Testing a 2-RDM bound against second-order perturbation theory: one Ge≡C bond of GeC at 1.71 Å

GeC, with its nuclei 1.71 Å apart along z. We keep 6 electrons in 6 localized RHF/def2-TZVP orbitals, and freeze the other 32. Filled in the mean field: 1 = σ(Ge–C), 2 = πx(Ge–C), 3 = πy(Ge–C). Empty: 4 = πx*(Ge–C), 5 = πy*(Ge–C), 6 = σ*(Ge–C).

H = Σ h_pq E_pq + ½ Σ (pq|rs)(E_pq E_rs − δ_qr E_ps), where E_pq = a_p†a_q + b_p†b_q, and a and b annihilate up and down electrons. Our bounds are for this finite model, defined by these rounded integrals, with h_pq = h_qp, (pq|rs) = (qp|rs) = (rs|pq) and all others zero. All energies are in millihartree.
h11 = −2985, h22 = −2299, h33 = −2299, h44 = −1869, h55 = −1869, h66 = −1641, h16 = 290, h24 = 428, h35 = 428
(11|11) = 559, (11|22) = 449, (11|33) = 449, (11|44) = 378, (11|55) = 378, (11|66) = 362, (22|22) = 407, (22|33) = 372, (22|44) = 358, (22|55) = 332, (22|66) = 332, (33|33) = 407, (33|44) = 332, (33|55) = 358, (33|66) = 332, (44|44) = 356, (44|55) = 326, (44|66) = 331, (55|55) = 356, (55|66) = 331, (66|66) = 365
(12|12) = 77, (13|13) = 77, (14|14) = 38, (15|15) = 38, (16|16) = 56, (23|23) = 17, (24|24) = 103, (25|25) = 10, (26|26) = 21, (34|34) = 10, (35|35) = 103, (36|36) = 21, (45|45) = 15, (46|46) = 25, (56|56) = 25
(11|16) = −94, (11|24) = −130, (11|35) = −130, (22|16) = −53, (22|24) = −79, (22|35) = −70, (33|16) = −53, (33|24) = −70, (33|35) = −79, (44|16) = −30, (44|24) = −30, (44|35) = −31, (55|16) = −30, (55|24) = −31, (55|35) = −30, (66|16) = −2, (66|24) = −6, (66|35) = −6
(12|14) = −48, (12|26) = −9, (12|46) = 35, (13|15) = −48, (13|36) = −9, (13|56) = 35, (14|26) = 17, (14|46) = −18, (15|36) = 17, (15|56) = −18, (16|24) = 65, (16|35) = 65, (23|25) = −5, (23|34) = −5, (23|45) = 13, (24|35) = 82, (25|34) = 10, (26|46) = 3, (36|56) = 3

To see why a bound on the energy E of the lowest singlet is loose, we weaken the correlation. Let F = Σ ε_p n_p, where ε is the diagonal of the Fock matrix, and replace H by F + λ(H − F). Does the bound get the energy right to second order in λ, and which conditions make it do so? The variational 2-RDM (two-electron reduced density matrix) lower bound, or bootstrap, is a semidefinite program. Its unknowns are the one- and two-body moments (expectation values), and it minimizes ⟨H⟩ under conditions that the true state meets. The moments that it finds, the minimizer, need not be those of any state. They can be taken real, and averaged over spin rotations and the changes of orbitals' signs that leave H unchanged. We start with the sum rules ⟨N⟩ = 6, ⟨E_pq N⟩ = 6⟨E_pq⟩ and ⟨S²⟩ = 0, and with ⟨O†O⟩ ≥ 0 for every O that removes two electrons (the P condition), adds two (Q) or moves one (G). At each step we try further conditions, shortlist them by their results, and from that list keep the cheapest that gains at least three quarters as much as the best, as λ → 0 when we aim at weak coupling and otherwise at λ = 1. But if we aim at weak coupling and some get the second order right, we keep the cheapest of those.

For orbital 1, say, α1 = a1†a1, β1 = b1†b1, α1′ = 1 − α1, n1 = E11, m1 = 2 − n1, S1 is its spin, and z1, s1 and d1 project on zero, single and double occupation. A configuration lists the number of electrons in each orbital. The upper bound comes from a trial state, here the lowest singlet eigenvector, at −9135.528. Its main configurations, with their weights rounded down, are 222000 90.5%, 211110 2.7%, 202200 2.3%, 220020 2.3%, 112101 0.55%, 121011 0.55%. Numbers are computed in floating point unless they are called proved. Proved bounds are rounded outwards. Unproved energies and gains can be off by 1 in their last digit, as we round them so that they add up. Working uses the printed numbers, an expectation value given without working uses the unrounded moments, and a 0 may be a small number rounded.

The ε_p = h_pp + Σ_i [2(pp|ii) − (pi|pi)], summed over filled i, are −784, −344, −344, 116, 116 and 313. The mean-field determinant has ⟨H⟩ = −9055.
Second-order perturbation theory lowers the energy by λ² times the sum over excitations of a squared matrix element divided by the rise in F. That is 4(82² − 82·10 + 10²)/920 ≈ 26.10 for 23→45, 103²/920 ≈ 11.53 for 22→44, 103²/920 ≈ 11.53 for 33→55, 4(17² − 17·65 + 65²)/1557 ≈ 8.76 for 12→46, 4(17² − 17·65 + 65²)/1557 ≈ 8.76 for 13→56, 56²/2194 ≈ 1.43 for 11→66, 38²/1800 ≈ 0.80 for 11→44, 38²/1800 ≈ 0.80 for 11→55 and 0.93 for the rest, which add up to 70.64.

At λ = 1, ½ and ¼, the lowest singlet's energy less the determinant's, divided by λ², is −80.528, −73.739 and −71.797. The gaps that P, Q and G leave, divided by λ², are 5.093, 2.314 and 1.722. Their limit as λ → 0 comes from another semidefinite program, for the first- and second-order changes in the moments, and is 1.593. It isn't zero, so P, Q and G get even the second-order energy wrong.

Step 1. We aim at weak coupling, and look at λ = ¼, with the lowest eigenvector there as the trial state. We show a few of the moments, rounded, in units of 10⁻⁵. We mostly pick ones that differ a lot from the trial state's, or that a test below depends on.
moment | meaning | trial state | minimizer
z1 | σ(Ge–C) empty | 10 | 20
S1·S5 | spin correlation of σ(Ge–C) and πy*(Ge–C) | 7 | 9
S2·S3 | spin correlation of πx(Ge–C) and πy(Ge–C) | −24 | −40
S2·S5 | spin correlation of πx(Ge–C) and πy*(Ge–C) | 20 | 32
S4·S5 | spin correlation of πx*(Ge–C) and πy*(Ge–C) | −24 | −36
E41² | a pair from σ(Ge–C) to πx*(Ge–C) | −1087 | −1869
E51² | a pair from σ(Ge–C) to πy*(Ge–C) | −1087 | −1869
Against the trial state, the minimizer changes the terms of H that move no electrons by +0.129. Among the others, it saves most on moving a pair from σ(Ge–C) to πx*(Ge–C) (−0.074), then a pair from σ(Ge–C) to πy*(Ge–C) (−0.074), then two electrons from πx(Ge–C) and πy(Ge–C) to πx*(Ge–C) and πy*(Ge–C) (−0.064).

To leading order, a double excitation's probability is the square of its amplitude, the moment that moves two electrons from given filled to given empty spin orbitals. So the sum of those squares, divided by half the number of excited electrons, should be at most 1 to that order. It is 0.996 in the trial state and 1.032 in the minimizer, which gets more amplitude than it pays for in excited electrons.

To find the numbered tests, we scan thousands of simple inequalities at the minimizer, and pick a few that it breaks, favouring short ones with a large estimated gain.

(1) W = 5 S1·S6 − 3 S1·S5 vanishes unless σ(Ge–C) has an unpaired electron. If only orbital 6 has one too, W ≥ −15/4, and if only 5 has, W ≥ −¾. If both have, W is ½ in the quartet and −4 or 3 in the doublets. So W ≥ −4 s1.
⟨4 s1 + 5 S1·S6 − 3 S1·S5⟩ = 4(58) + 5(−46) − 3(9) = −25, which is impossible. The trial state gives 26.8. Mixing in 25/51.8 ≈ 48% of the trial state would repair it, so alone it can close at most that much of the gap.

(2) An odd number of electrons in σ*(Ge–C) leaves a net spin. With Y = n6 − 1 and T = 2 S1 + S6, Y + 2Tz is odd, so its square is at least 1, and averaging over rotations gives 3Y² + 4T² ≥ 3.
⟨Y²⟩ = ⟨1 − n6 + 2 d6⟩ = 100000 − 93 + 2(14) = 99935
⟨T²⟩ = ⟨3 s1 + ¾ s6 + 4 S1·S6⟩ = 3(58) + ¾(65) + 4(−46) ≈ 39
⟨3Y² + 4T² − 3⟩ = 3(99935) + 4(39) − 300000 = −39, which is impossible. The trial state gives 97.

Erdahl's T1 condition is ⟨O†O + OO†⟩ ≥ 0 for any sum O of products of three annihilators. The three-body terms cancel. T2 is like T1, but for products of a creator followed by two annihilators. T2′ extends T2 by letting each of its two squares add its own single annihilators, on any of the same orbitals, to O. Braces limit O to some orbitals. Three sets in braces give the orbitals for each of O's three factors. Doublet or quartet limits O to that spin. We can ask that a few orbitals have a positive reduced density matrix, with only the electron numbers and spins that the other orbitals can complete. Its higher moments are new unknowns, shared with any other condition on those orbitals. Three-positivity is ⟨O†O⟩ ≥ 0 for every O with terms of degree one and three, with the three-body moments as new unknowns.
A condition's cost is its number of Lagrange multipliers: one for an equation or inequality, and r(r + 1)/2 for each spin block with r rows, which makes 2034 for P, Q and G.
Several candidates are chosen in advance, with each factor on all the filled or all the empty orbitals. They include two blocks of T2′ that we already expect, together, to get the second order right. To search for good orbitals for another condition, we estimate the gains of many choices at the λ that we look at, solve with up to three of the most promising, and list the best at that λ. Other candidates may just take the orbitals of a numbered test. In all we solve with 18 conditions, and list 13.
condition | cost | gap/λ² at 1 | at ½ | at ¼ | as λ → 0
(1) alone | 1 | 5.093 | 2.211 | 1.663 | 1.566
density matrix of {1,6} | 15 | 5.093 | 2.287 | 1.660 | 1.535
quartet T1 | 210 | 4.670 | 2.194 | 1.646 | 1.520
T1 on {1,2,3}{1,2,3}{4,5,6} | 423 | 3.973 | 1.746 | 1.205 | 1.003
T1 on {1,2,3}{4,5,6}{4,5,6} | 423 | 3.899 | 1.629 | 1.128 | 0.949
T2 on {4,5,6}†{1,2,3}{1,2,3} | 423 | 5.093 | 2.314 | 1.722 | 1.593
T2′ on {1,2,3}†{4,5,6}{4,5,6} | 825 | 4.764 | 1.592 | 0.719 | 0.171
T2′ on {4,5,6}†{1,2,3}{1,2,3} | 825 | 4.663 | 1.740 | 1.036 | 0.750
T1 on {1,3,4,5,6} | 875 | 4.359 | 1.859 | 1.354 | 1.196
three-positivity on {1,5,6} | 1094 | 5.056 | 2.222 | 1.638 | 1.506
T1 on {1,2,4}{4,5,6}{2,3,4,5} | 1299 | 3.607 | 1.338 | 0.880 | 0.762
T2′ on {1,6}†{1,2,3}{4,5,6} | 1347 | 4.690 | 1.846 | 1.399 | 1.417
T2′ on {1,2,3}†{4,5,6}{4,5,6} plus T2′ on {4,5,6}†{1,2,3}{1,2,3} | 1650 | 4.621 | 1.505 | 0.643 | 0.000
The cheapest that gets the second order right, to these digits, is T2′ on {1,2,3}†{4,5,6}{4,5,6} plus T2′ on {4,5,6}†{1,2,3}{1,2,3}. We keep T2′ on {1,2,3}†{4,5,6}{4,5,6} plus T2′ on {4,5,6}†{1,2,3}{1,2,3}.

Step 2. We aim at full strength, and look at λ = 1. The unit is now 10⁻⁴.
moment | meaning | trial state | minimizer
m3n5 | holes in πy(Ge–C) times electrons in πy*(Ge–C) | 1405 | 1599
S2·S3 | spin correlation of πx(Ge–C) and πy(Ge–C) | −119 | −169
S3·S4 | spin correlation of πy(Ge–C) and πx*(Ge–C) | 67 | 100
S4·S5 | spin correlation of πx*(Ge–C) and πy*(Ge–C) | −119 | −169
E42E53 | electrons from πx(Ge–C) to πx*(Ge–C) and from πy(Ge–C) to πy*(Ge–C) | −3015 | −3317
Against the trial state, the minimizer changes the terms of H that move no electrons by +8.71. Among the others, it saves most on moving two electrons from πx(Ge–C) and πy(Ge–C) to πx*(Ge–C) and πy*(Ge–C) (−4.89), then a pair from πx(Ge–C) to πx*(Ge–C) (−1.92), then a pair from πy(Ge–C) to πy*(Ge–C) (−1.92).

(3) This tests the amplitude for moving two electrons from πy(Ge–C) and πy*(Ge–C) to σ(Ge–C) and σ*(Ge–C) with the T2 operators u = E43a5 and v = E41a6, writing (u,v) for ⟨u†v + vu†⟩.
(u,u) = ⟨n5 + ½ m3n4 − ½ m3n5 − ½ n4n5 − 2 S3·S4⟩ = 1002 + ½(432) − ½(1599) − ½(451) − 2(100) = −7, which is already impossible
(v,v) = ⟨n6 + ½ m1n4 − ½ m1n6 − ½ n4n6 − 2 S1·S4⟩ = 193 + ½(158) − ½(215) − ½(124) − 2(26) = 50.5
(u,v) = ⟨½ E13E65⟩ = ½(−94) = −47
For O = 3u + 2v, (O,O) = 9(−7) + 4(50.5) + 12(−47) = −425, which is impossible. The trial state gives 414. So alone it can close at most 425/839 ≈ 51% of the gap.

(4) This tests the amplitude for moving two electrons from πy(Ge–C) and πy*(Ge–C) to σ(Ge–C) and σ*(Ge–C) with the T1 operators u = a1b5a6, v = a3a5b5 and w = a2a4b5.
(u,u) = ⟨α1β5α6 + α1′β5′α6′⟩ = ⟨½ m1 − ¼ m1n5 − ¼ m1n6 + ¼ n5n6 − ⅓ S1·S5 + ⅓ S1·S6 − ⅓ S5·S6⟩ = ½(195) − ¼(158) − ¼(215) + ¼(124) − ⅓(26) + ⅓(−70) − ⅓(−36) = 15.25
(v,v) = ⟨α3α5β5 + α3′α5′β5′⟩ = ⟨½ m3 + d5 − ½ m3n5⟩ = ½(1001) + 306 − ½(1599) = 7
(w,w) = ⟨α2α4β5 + α2′α4′β5′⟩ = ⟨½ m2 − ¼ m2n4 − ¼ m2n5 + ¼ n4n5 + ⅓ S2·S4 − ⅓ S2·S5 − ⅓ S4·S5⟩ = ½(1001) − ¼(1599) − ¼(432) + ¼(451) + ⅓(−213) − ⅓(100) − ⅓(−169) = 57.5
(u,v) = ⟨−a1†a6†a5a3⟩ = ⟨−⅙ E13E65 + ⅙ E63E15⟩ = −⅙(−94) + ⅙(−6) ≈ 14.7
(u,w) = ⟨−a1†a6†a4a2⟩ = ⟨−⅙ E12E64 + ⅙ E62E14⟩ = −⅙(−94) + ⅙(−6) ≈ 14.7
(v,w) = ⟨a3†a5†a4a2⟩ = ⟨⅙ E32E54 − ⅙ E52E34⟩ = ⅙(−55) − ⅙(−5) ≈ −8.3
For O = 2u − 2v − w, (O,O) = 4(15.25) + 4(7) + 57.5 − 8(14.7) − 4(14.7) + 4(−8.3) ≈ −63, which is impossible. The trial state gives 13.8. So alone it can close at most 63/76.8 ≈ 82% of the gap.

We solve with 10 conditions, and list 6.
condition | cost | gap/λ² at 1 | at ½ | at ¼ | as λ → 0
(3) alone | 1 | 4.546 | 1.505 | 0.643 | 0.000
(4) alone | 1 | 4.580 | 1.505 | 0.643 | 0.000
T2′ on {2,3,4,5}†{4,5}{2,3,4,5} | 1806 | 4.521 | 1.465 | 0.619 | 0.000
T2 on {4,5,6}†{1,2,3}{4,5,6} | 1863 | 3.896 | 1.337 | 0.571 | 0.000
T1 on {3,5,6}{1,2,4,5,6}{2,3,4,5,6} | 1960 | 3.385 | 1.020 | 0.389 | 0.000
T2 on {1,2,3,6}†{5,6}{1,2,3,5} | 2236 | 4.303 | 1.439 | 0.610 | 0.000
We keep T1 on {3,5,6}{1,2,4,5,6}{2,3,4,5,6}.

Step 3. We aim at full strength, and look at λ = 1.
moment | meaning | trial state | minimizer
m2 | holes in πx(Ge–C) | 890 | 976
m3 | holes in πy(Ge–C) | 890 | 978
n5 | electrons in πy*(Ge–C) | 890 | 979
E41E62 | electrons from σ(Ge–C) to πx*(Ge–C) and from πx(Ge–C) to σ*(Ge–C) | 27 | −86
E42E53 | electrons from πx(Ge–C) to πx*(Ge–C) and from πy(Ge–C) to πy*(Ge–C) | −3015 | −3341
Against the trial state, the minimizer changes the terms of H that move no electrons by +6.46. Among the others, it saves most on moving two electrons from πx(Ge–C) and πy(Ge–C) to πx*(Ge–C) and πy*(Ge–C) (−4.99), then two electrons from σ(Ge–C) and πx(Ge–C) to πx*(Ge–C) and σ*(Ge–C) (−1.57), then a pair from πy(Ge–C) to πy*(Ge–C) (−1.52).

condition | cost | gap/λ² at 1 | at ½ | at ¼ | as λ → 0
T1 on {1,2,3}{4,5,6}{4,5,6} | 423 | 3.385 | 1.016 | 0.388 | 0.000
density matrices of {1,2,4,6} and {1,3,5,6} | 1720 | 2.782 | 0.660 | 0.160 | 0.000
T2 on {4,5,6}†{1,2,3}{4,5,6} | 1863 | 3.357 | 1.016 | 0.383 | 0.000
doublet T1 | 2485 | 3.131 | 0.869 | 0.311 | 0.000
all of T1 | 2695 | 3.131 | 0.869 | 0.311 | 0.000
We keep the density matrices of {1,2,4,6} and {1,3,5,6}.

Step 4. We aim at full strength, and look at λ = 1.
moment | meaning | trial state | minimizer
m3 | holes in πy(Ge–C) | 890 | 970
n4 | electrons in πx*(Ge–C) | 890 | 969
n5 | electrons in πy*(Ge–C) | 890 | 970
E53² | a pair from πy(Ge–C) to πy*(Ge–C) | −3081 | −3242
E42E53 | electrons from πx(Ge–C) to πx*(Ge–C) and from πy(Ge–C) to πy*(Ge–C) | −3015 | −3305
Against the trial state, the minimizer changes the terms of H that move no electrons by +5.25. Among the others, it saves most on moving two electrons from πx(Ge–C) and πy(Ge–C) to πx*(Ge–C) and πy*(Ge–C) (−4.39), then a pair from πy(Ge–C) to πy*(Ge–C) (−1.66), then a pair from πx(Ge–C) to πx*(Ge–C) (−1.60).

We solve with 8 conditions, and list 6.
condition | cost | gap/λ² at 1 | at ½ | at ¼ | as λ → 0
T1 on {1,2,3}{4,5,6}{4,5,6} | 423 | 2.779 | 0.660 | 0.160 | 0.000
T2 on {4,5,6}†{1,2,3}{4,5,6} | 1863 | 2.700 | 0.660 | 0.160 | 0.000
T2 on {1,2,3}†{1,2,3}{4,5,6} | 1863 | 2.702 | 0.657 | 0.160 | 0.000
all of T1 | 2695 | 2.759 | 0.647 | 0.158 | 0.000
T2′ on {3,4,5,6}†{1,3}{1,2,3,4,5,6} | 4944 | 2.318 | 0.581 | 0.160 | 0.000
three-positivity on {1,2,3,4} | 5732 | 2.762 | 0.659 | 0.160 | 0.000
We keep T2′ on {3,4,5,6}†{1,3}{1,2,3,4,5,6}.

At λ = 1 the gap is now 2.318, and the error in the second-order energy has gone from 1.593 to 0.000. Leaving out each addition in turn would lose 0.000, 0.139, 0.720 and 0.464 at λ = 1. For comparison, P, Q and G would leave 3.131 with all of T1 at a cost of 2695, or 1.027 with all of T2′ at a cost of 30201.

For the conditions that we kept, the Lagrange multipliers write H as a constant plus terms with nonnegative expectation values (a sum-of-squares certificate, too long to print). Rounding them and the trial state, checking in exact arithmetic and rounding the result outwards proves −9137.847 ≤ E ≤ −9135.528.
Evaluating the certificate in the trial state shows where the remaining gap is, rounded so as to add up: 0.029 in P, 0.022 in Q, 1.199 in G, 0.205 in T1 on {3,5,6}{1,2,4,5,6}{2,3,4,5,6}, 0.567 in the density matrices of {1,2,4,6} and {1,3,5,6} and 0.296 in T2′ on {3,4,5,6}†{1,3}{1,2,3,4,5,6}. The other condition has under 0.001.